Onsager's bound for 45 line charges in an anisotropic harmonic trap

45 classical line charges (or point vortices) move in a plane: 30 of kind A (charge q = 1) and 15 of kind B (charge q = 6). A pair at distance r has the energy −qq′ ln r, and the trap gives each particle q(2x² + 3y²)/2. Enclose the lowest energy E₀.

Bounds are rounded outwards (lower ones down, upper ones up). Gaps come from the printed bounds, and shares of the gap are rounded so that they add up.

Onsager's idea is to smear each charge over a disc of radius a. By Newton's theorem that can only lower the repulsions, and it adds the self-energy q²(1/8 − ½ ln a). The result is a charged fluid, whose energy is convex in its density, so it can't lie below the fluid's equilibrium.

The fluid. A uniform ellipse with charge Q = 120 and semi-axes X, Y has the inner field 2Q(x/X, y/Y)/(X + Y). To cancel the trap it needs X(X + Y) = 120 and Y(X + Y) = 80. So (X + Y)² = 200, X = 8.4853 and Y = 5.6569. Its energy is Q²[3/8 − ½ ln((X + Y)/2)] = 14400[3/8 − ¼ ln(50)] = −8683.283.

Smearing also raises a particle's trap energy by (5/8)qa². The two costs are least at a² = (2/5)q, when the disc has the fluid's density, and then total q²(3/8 − ½ ln a). The table uses the unrounded a.
kind | a | cost each | cost in all
A | 0.6325 | 0.60407 | 18.122
B | 1.5492 | 5.62078 | 84.312
Subtracting 102.434 gives E₀ ≥ −8785.717.

The best of 300 numerical descents gives −8785.717 ≤ E₀ ≤ −8784.868. Smearing adds 57.00 to each of its second moments Σqx², which the table compares with the fluid's.
axis | fluid's edge | farthest particle | fluid's moment | crystal's | smeared crystal's
x | 8.49 | 7.95 | 2160 | 2103 | 2160
y | 5.66 | 5.14 | 960.0 | 903.2 | 960.2

Overlapping discs account for 14.0% of the gap (uncertified, from unrounded values): 18 AA pairs within 1.26, the closest at 1.01 (2.4%); 52 AB pairs within 2.18, the closest at 1.89 (8.8%) and 18 BB pairs within 3.10, the closest at 2.87 (2.8%). The rest is the smeared crystal's energy above the fluid's. Relative to Σq² = 570, the gap is 0.15%. Other shapes, each at its best size, do no better:
smearing | lower bound | gap
hollow rings | −8813.3 | 5.0%
Gaussian clouds | −8796.8 | 2.1%
discs of one radius, 1.378 | −8805.6 | 3.6%